Three lower bounds compared for a hindered plane rotor

(a) A plane rotor has H = −d²/dθ² + V with V = −(1/20) cos 2θ + (1/20) cos 3θ, on 2π-periodic functions and in units of its rotational constant. E₀ is its lowest energy among states odd in θ. Bound E₀ by a solvable potential, by a factorization and by Temple's inequality.
(b) As in (a), with V = −(1/10) cos 2θ + (1/20) cos 3θ.

Bounds are rounded outwards (lower ones down, upper ones up). Gaps, percentages and ratios of misses come from the rounded numbers as printed.

(a) Writing ψ = f(θ) sin θ turns H into −∇² + V on f, where ∇²f = f″ + 2f′ cot θ, with weight sin²θ, and V gains the constant 1. With c = cos θ ∈ [−1, 1] and the constant 1 included, V = c³/5 − c²/10 − 3c/20 + 21/20.

Without V, level n is n(n + 2). Since
  V − 9/10 = c³/5 − c²/10 − 3c/20 + 3/20 = (c + 1)[(1/5)(c − 3/4)² + 3/80] ≥ 0
min–max gives E₀ ≥ 9/10.

For real W(θ), integrating ‖f′ + Wf‖² by parts gives H = A†A + U, with A = d/dθ + W and U = V + div W − W², where div W = W′ + 2W cot θ. As A†A ≥ 0, E₀ ≥ inf U, and a number lies under U if the difference can be written with no negative term. With W = (bc² + ac) sin θ, U = b²c⁶ + 2abc⁵ + (a² − b²)c⁴ + (−2ab + 5b + 1/5)c³ + (−a² + 4a − 1/10)c² − (2b + 3/20)c + 21/20 − a, and inf U is largest near a = 0.0491 and b = −0.0513. For W = (c/20 − c²/20) sin θ,
  div W = −c³/4 + c²/5 + c/10 − 1/20 and W² = −c⁶/400 + c⁵/200 − c³/200 + c²/400
  U = c⁶/400 − c⁵/200 − 9c³/200 + 39c²/400 − c/20 + 1
  U − 124/125 = (1/400)c⁴(c − 1)² + (c − 1/3)²[(1 − c)(c/400 + 59/1200) + 7/400] + (2/3375 − c/2700) ≥ 0
so E₀ ≥ 124/125 = 0.992.

Let E₁ be the next level in this sector. Without V, level n is n(n + 2). Since
  V − 7/8 = c³/5 − c²/10 − 3c/20 + 7/40 = (c + 1)[(1/5)(c − 3/4)² + 3/80] + 1/40 ≥ 0
min–max gives E₁ ≥ 3 + 7/8 = 31/8. If E₁ ≥ ρ, then (H − E₀)(H − ρ) ≥ 0, so a state of mean energy η < ρ and variance σ² gives Temple's bounds η − σ²/(ρ − η) ≤ E₀ ≤ η.

For f = 1, (H − 21/20)f = c³/5 − c²/10 − 3c/20. Averaging over the normalized measure, ⟨cⁿ⁺²⟩/⟨cⁿ⟩ = (n + 1)/(n + 4) and odd moments vanish, so ⟨c²⟩ = 1/4, ⟨c⁴⟩ = 1/8 and ⟨c⁶⟩ = 5/64. Then
  (f, (H − 21/20)f) = ⟨c³/5 − c²/10 − 3c/20⟩ = −1/40
  ‖(H − 21/20)f‖² = ⟨c⁶/25 − c⁵/25 − c⁴/20 + 3c³/100 + 9c²/400⟩ = 1/320 − 1/160 + 9/1600 = 1/400
so η = 21/20 − 1/40 = 41/40 and σ² = 1/400 − (1/40)² = 3/1600. Thus E₀ ≥ 41/40 − (3/1600)/(31/8 − 41/40) = 1557/1520 > 1.02434.

So 1.02434 ≤ E₀ ≤ 1.02500, a gap of 0.059% of the height above the bottom of the well (1.12). Numerically (uncertified) E₀ ≈ 1.024671. On the same scale the lower bounds 0.90000, 0.99200 and 1.02434 miss it by 11%, 2.9% and 0.030%, and the upper by 0.029%. Here Temple's inequality comes 0.032671/0.000331 ≈ 99 times closer than the factorization.

(b) With c = cos θ ∈ [−1, 1] and the constant 1 included, V = c³/5 − c²/5 − 3c/20 + 11/10.

Without V, level n is n(n + 2). Since
  V − 17/20 = c³/5 − c²/5 − 3c/20 + 1/4 = (c + 1)[(1/5)(c − 1)² + 1/20] ≥ 0
min–max gives E₀ ≥ 17/20.

With W = (bc² + ac) sin θ, U = b²c⁶ + 2abc⁵ + (a² − b²)c⁴ + (−2ab + 5b + 1/5)c³ + (−a² + 4a − 1/5)c² − (2b + 3/20)c + 11/10 − a, and inf U is largest near a = 0.0744 and b = −0.0516. For W = (3c/40 − c²/20) sin θ,
  div W = −c³/4 + 3c²/10 + c/10 − 3/40 and W² = −c⁶/400 + 3c⁵/400 − c⁴/320 − 3c³/400 + 9c²/1600
  U = c⁶/400 − 3c⁵/400 + c⁴/320 − 17c³/400 + 151c²/1600 − c/20 + 41/40
  U − 203/200 = (1/400)c⁴(c − 3/2)² + (c − 1/3)²[(1 − c)(c/400 + 7/150) + 89/4800] + (119/43200 − 7c/4320) ≥ 0
so E₀ ≥ 203/200 = 1.015.

Without V, level n is n(n + 2). Since
  V − 5/6 = c³/5 − c²/5 − 3c/20 + 4/15 = (c + 1)[(1/5)(c − 1)² + 1/20] + 1/60 ≥ 0
min–max gives E₁ ≥ 3 + 5/6 = 23/6.

For f = 1, (H − 11/10)f = c³/5 − c²/5 − 3c/20. Averaging over the normalized measure, ⟨cⁿ⁺²⟩/⟨cⁿ⟩ = (n + 1)/(n + 4) and odd moments vanish, so ⟨c²⟩ = 1/4, ⟨c⁴⟩ = 1/8 and ⟨c⁶⟩ = 5/64. Then
  (f, (H − 11/10)f) = ⟨c³/5 − c²/5 − 3c/20⟩ = −1/20
  ‖(H − 11/10)f‖² = ⟨c⁶/25 − 2c⁵/25 − c⁴/50 + 3c³/50 + 9c²/400⟩ = 1/320 − 1/400 + 9/1600 = 1/160
so η = 11/10 − 1/20 = 21/20 and σ² = 1/160 − (1/20)² = 3/800. Thus E₀ ≥ 21/20 − (3/800)/(23/6 − 21/20) = 1401/1336 > 1.04865.

So 1.04865 ≤ E₀ ≤ 1.05000, a gap of 0.11% of the height above the bottom of the well (1.20). Numerically (uncertified) E₀ ≈ 1.049433. On the same scale the lower bounds 0.85000, 1.01500 and 1.04865 miss it by 17%, 2.9% and 0.065%, and the upper by 0.047%. Here Temple's inequality comes 0.034433/0.000783 ≈ 44 times closer than the factorization.